Density-matrix bounds for the methyl anion (CH₃⁻) along its umbrella motion at C, (6e, 6o)

The model geometry is C3v, with these bond lengths in Å: each C–H 1.14. Angle: H1–C–H2 100°. The three bonds of C make equal angles θ with a plane through it, and are tilted rigidly, at fixed azimuths, to θ = 0°, 10°, 15°, 20°, 25°, 30° and 40°. At each point H is the Coulomb Hamiltonian of 6 electrons in the 6 natural orbitals of a ¹A′ CASSCF/cc-pVDZ solution, with 2 inner orbitals (2 a′) kept full. This finite model is defined by its integrals in double precision, and its lower bounds say nothing about the continuum.

Orbitals at 30° (Cs labels; main atomic weights):
1 (a′): σ(C–H); H 1s 47%, C 2p 40%
2 (a′): σ(C–H1); C 2p 48%, H1 1s 35%
3 (a″): σ(C–H2, C–H3); H2/H3 1s 52%, C 2p 48%
4 (a′): σ*(C–H); H 1s 46%, C 2s 28%
5 (a′): σ*(C–H1); C 2p 44%, H1 1s 28%, non-valence 14%
6 (a″): σ*(C–H2, C–H3); C 2p 44%, H2/H3 1s 42%, non-valence 14%

E(θ) is H's lowest singlet eigenvalue, in millihartree (mEh) from −39.482 hartree. The correlation energy will mean its depth below the restricted Hartree–Fock solution of H that is reached from Φ, the closed-shell determinant of these orbitals with most weight in that state. How do the lower bounds hold up along this path, and do MP2 or coupled cluster fall below them?

Energy bounds are rounded outwards (lower ones down, upper ones up), and MP2, CCSD and CCSD(T) energies towards E. The bounds' gaps, and the percentages that follow, come from the printed numbers.

⟨H⟩ is linear in the one- and two-electron density matrices (the moments), so its minimum under conditions that every state obeys is a lower bound, here certified in interval arithmetic. The minimizing moments are called the optimum. With annihilators a, occupations n = a†a and their total N, ⟨B†B⟩ ≥ 0 for any linear combination B of monomials aa (D), a†a† (Q) or a†a (G). For aaa (T1) or a†aa (T2), the three-electron terms cancel in ⟨B†B + BB†⟩ ≥ 0. The moments are spin-invariant, and obey the sum rules ⟨X(N − 6)⟩ = ⟨XS_z⟩ = 0 for X = 1 or a†a.

Full CI gives the trial state Ψ (¹A′), which is numerically exact, so the gaps below are the lower bounds' own slack.
θ | natural occupations | weight of Φ | correlation energy | E ≤
0° | 1.98 1.98 1.98 0.02 0.02 0.02 | 0.97 | 56.3 | −34.111
10° | 1.98 1.98 1.98 0.03 0.02 0.02 | 0.97 | 57.7 | −42.180
15° | 1.98 1.98 1.98 0.03 0.02 0.02 | 0.97 | 58.0 | −49.069
20° | 1.98 1.98 1.98 0.03 0.02 0.02 | 0.97 | 58.2 | −55.294
25° | 1.98 1.98 1.98 0.03 0.02 0.02 | 0.97 | 58.4 | −59.058
30° | 1.98 1.98 1.98 0.02 0.02 0.02 | 0.97 | 58.8 | −58.756
40° | 1.98 1.97 1.97 0.03 0.03 0.02 | 0.96 | 61.1 | −40.505

Lower bounds, with each gap as a share of the correlation energy:
θ | DQ | DQG | DQG+T1 | DQG+T1+T2
0° | −184.0 (266%) | −39.93 (10%) | −34.961 (1.5%) | −34.210 (0.18%)
10° | −217.9 (305%) | −46.13 (6.8%) | −42.917 (1.3%) | −42.283 (0.18%)
15° | −226.5 (306%) | −52.71 (6.3%) | −49.791 (1.2%) | −49.172 (0.18%)
20° | −234.1 (307%) | −58.68 (5.8%) | −55.999 (1.2%) | −55.398 (0.18%)
25° | −240.5 (311%) | −62.22 (5.4%) | −59.754 (1.2%) | −59.165 (0.18%)
30° | −244.9 (317%) | −61.72 (5.0%) | −59.459 (1.2%) | −58.870 (0.19%)
40° | −246 (336%) | −43.30 (4.6%) | −41.280 (1.3%) | −40.644 (0.23%)
mean seconds | 0.04 | 0.09 | 0.2 | 0.6

Next is the DQG optimum, uncertified. An eigenvalue is the least value of a condition's mean square over B with coefficients of norm 1 (– if above −10⁻⁵).
θ | DQG gap | largest difference from Ψ's occupations | T1 eigenvalue | T2 eigenvalue | gap closed by T1
0° | 5.819 | 0.0039 | −0.0061 | −0.0085 | 85%
10° | 3.95 | 0.0038 | −0.0034 | −0.0048 | 81%
15° | 3.641 | 0.0036 | −0.0038 | −0.0050 | 80%
20° | 3.386 | 0.0034 | −0.0037 | −0.0048 | 79%
25° | 3.162 | 0.0030 | −0.0034 | −0.0042 | 78%
30° | 2.964 | 0.0028 | −0.0028 | −0.0039 | 76%
40° | 2.795 | 0.0027 | −0.0027 | −0.0038 | 72%

At 0°, where the DQG gap is largest in mEh, Ψ has the leading weights |222000⟩ 0.968, |112110⟩ 0.0057, |121101⟩ 0.0057 (digits are occupations of that point's natural orbitals, in order). The DQG optimum violates T1, for example on orbitals 1 [σ(C–H)], 2 [σ(C–H1)] and 5 [σ*(C–H1)]. Take B₁ = a₅↓a₂↑a₁↑ and B₂ = a₅↑a₂↑a₁↓ (braces are anticommutators).
rounded mean of | Ψ | DQG
{B₁†, B₁} = n₁↑n₂↑n₅↓ + (1−n₁↑)(1−n₂↑)(1−n₅↓) = 1 − n₁↑ − n₂↑ − n₅↓ + n₁↑n₂↑ + n₁↑n₅↓ + n₂↑n₅↓ | 0.0024 | 0.0002
{B₂†, B₂} = n₁↓n₂↑n₅↑ + (1−n₁↓)(1−n₂↑)(1−n₅↑) | 0.0024 | −0.0005
{B₁†, B₂} = [n₂↑ + (1−n₂↑)]a†₁↑a†₅↓a₅↑a₁↓ = a†₁↑a†₅↓a₅↑a₁↓ | 0.0009 | 0.0020
The last column's −0.0005 for B₂ is already impossible, and the cross term makes it worse. For B = B₁ − B₂, ⟨B†B + BB†⟩ = 0.0002 − 0.0005 − 2×0.0020 = −0.0043, against 0.0030 in Ψ. Alone, this 2×2 block gives E ≥ −39.84, closing 1.5% of the gap.

That optimum also violates T2, for example on orbitals 1 [σ(C–H)] and 4 [σ*(C–H)]. For B = a†₁↓a₄↑a₁↑, {B†, B} = n₁↑(1−n₁↓)n₄↑ + (1−n₁↑)n₁↓(1−n₄↑) = n₁↓ − n₁↑n₁↓ + n₁↑n₄↑ − n₁↓n₄↑ has the mean 0.0032 in Ψ, but −0.0012 in that optimum. Alone, this inequality gives E ≥ −39.85, closing 1.4% of the gap.

At 30°, Ψ has the leading weights |222000⟩ 0.965, |112110⟩ 0.0059, |121101⟩ 0.0059. The DQG optimum violates T1, for example on orbitals 1 [σ(C–H)], 4 [σ*(C–H)] and 5 [σ*(C–H1)]. Take B₁ = a₅↓a₅↑a₁↑ and B₂ = a₄↓a₄↑a₁↑.
rounded mean of | Ψ | DQG
{B₁†, B₁} = n₁↑n₅↑n₅↓ + (1−n₁↑)(1−n₅↑)(1−n₅↓) = 1 − n₁↑ − n₅↑ − n₅↓ + n₁↑n₅↑ + n₁↑n₅↓ + n₅↑n₅↓ | 0.0121 | 0.0138
{B₂†, B₂} = n₁↑n₄↑n₄↓ + (1−n₁↑)(1−n₄↑)(1−n₄↓) | 0.0025 | −0.0003
{B₁†, B₂} = [n₁↑ + (1−n₁↑)]a†₅↑a†₅↓a₄↓a₄↑ = a†₅↑a†₅↓a₄↓a₄↑ | 0.0034 | 0.0037
The last column's −0.0003 for B₂ is already impossible, and the cross term makes it worse. For B = B₁ − 3B₂, ⟨B†B + BB†⟩ = 0.0138 − 9×0.0003 − 6×0.0037 = −0.0111, against 0.0142 in Ψ. Alone, this 2×2 block gives E ≥ −61.70, closing 0.7% of the gap.

That optimum also violates T2, for example on orbitals 1 [σ(C–H)], 4 [σ*(C–H)] and 5 [σ*(C–H1)]. Take B₁ = a†₄↓a₅↑a₁↑ and B₂ = a†₅↓a₄↑a₁↑.
rounded mean of | Ψ | DQG
{B₁†, B₁} = n₁↑(1−n₄↓)n₅↑ + (1−n₁↑)n₄↓(1−n₅↑) = n₄↓ − n₁↑n₄↓ + n₁↑n₅↑ − n₄↓n₅↑ | 0.0118 | 0.0137
{B₂†, B₂} = n₁↑n₄↑(1−n₅↓) + (1−n₁↑)(1−n₄↑)n₅↓ | 0.0033 | 0.0000
{B₁†, B₂} = −[n₁↑ + (1−n₁↑)]a†₅↑a†₅↓a₄↓a₄↑ = −a†₅↑a†₅↓a₄↓a₄↑ | −0.0034 | −0.0037
In the last column B₂ has a mean square of about zero, which by Cauchy–Schwarz leaves no room for such a cross term. For B = B₁ + 3B₂, ⟨B†B + BB†⟩ = 0.0137 + 9×0.0000 − 6×0.0037 = −0.0085, against 0.0211 in Ψ. Alone, this 2×2 block gives E ≥ −61.70, closing 0.7% of the gap.

At 40°, Ψ has the leading weights |222000⟩ 0.963, |112101⟩ 0.0060, |121011⟩ 0.0060. The DQG optimum violates T1, for example on orbitals 2 [σ(C–H1)], 4 [σ*(C–H1)] and 6 [σ*(C–H)]. Take B₁ = a₆↓a₆↑a₂↑ and B₂ = a₄↓a₄↑a₂↑.
rounded mean of | Ψ | DQG
{B₁†, B₁} = n₂↑n₆↑n₆↓ + (1−n₂↑)(1−n₆↑)(1−n₆↓) = 1 − n₂↑ − n₆↑ − n₆↓ + n₂↑n₆↑ + n₂↑n₆↓ + n₆↑n₆↓ | 0.0127 | 0.0136
{B₂†, B₂} = n₂↑n₄↑n₄↓ + (1−n₂↑)(1−n₄↑)(1−n₄↓) | 0.0019 | 0.0000
{B₁†, B₂} = [n₂↑ + (1−n₂↑)]a†₆↑a†₆↓a₄↓a₄↑ = a†₆↑a†₆↓a₄↓a₄↑ | 0.0032 | 0.0037
In the last column B₂ has a mean square of about zero, which by Cauchy–Schwarz leaves no room for such a cross term. For B = B₁ − 3B₂, ⟨B†B + BB†⟩ = 0.0136 + 9×0.0000 − 6×0.0037 = −0.0086, against 0.0106 in Ψ. Alone, this 2×2 block gains next to nothing.

MP2, CCSD (iterated from the CISD amplitudes) and CCSD(T) are floating-point values for the same H, on the restricted Hartree–Fock solution that Φ relaxes to.
θ | HOMO–LUMO gap (hartree) | MP2 | CCSD | CCSD(T)
0° | 1.03 | −18.9 | −33.85 | −34.018
10° | 1.02 | −27.8 | −41.91 | −42.082
15° | 1.03 | −34.6 | −48.80 | −48.974
20° | 1.04 | −40.9 | −55.02 | −55.203
25° | 1.05 | −44.7 | −58.78 | −58.966
30° | 1.06 | −44.5 | −58.46 | −58.661
40° | 1.01 | −26.6 | −40.14 | −40.386
All the values shown lie above the upper bounds, and so above E.

One point's lower bound and another's upper bound enclose E(0°) − E(25°), which the trial energies put at 24.947.
conditions | at least | at most | width over that
DQG | −39.93 − (−59.058) = 19.128 | −34.111 − (−62.22) = 28.109 | 36%
DQG+T1 | −34.961 − (−59.058) = 24.097 | −34.111 − (−59.754) = 25.643 | 6.2%
DQG+T1+T2 | −34.210 − (−59.058) = 24.848 | −34.111 − (−59.165) = 25.054 | 0.83%
DQG+T1+T2 proves that 25° is the lowest of these points in this orbital space, whereas DQG+T1 cannot rule out 30°.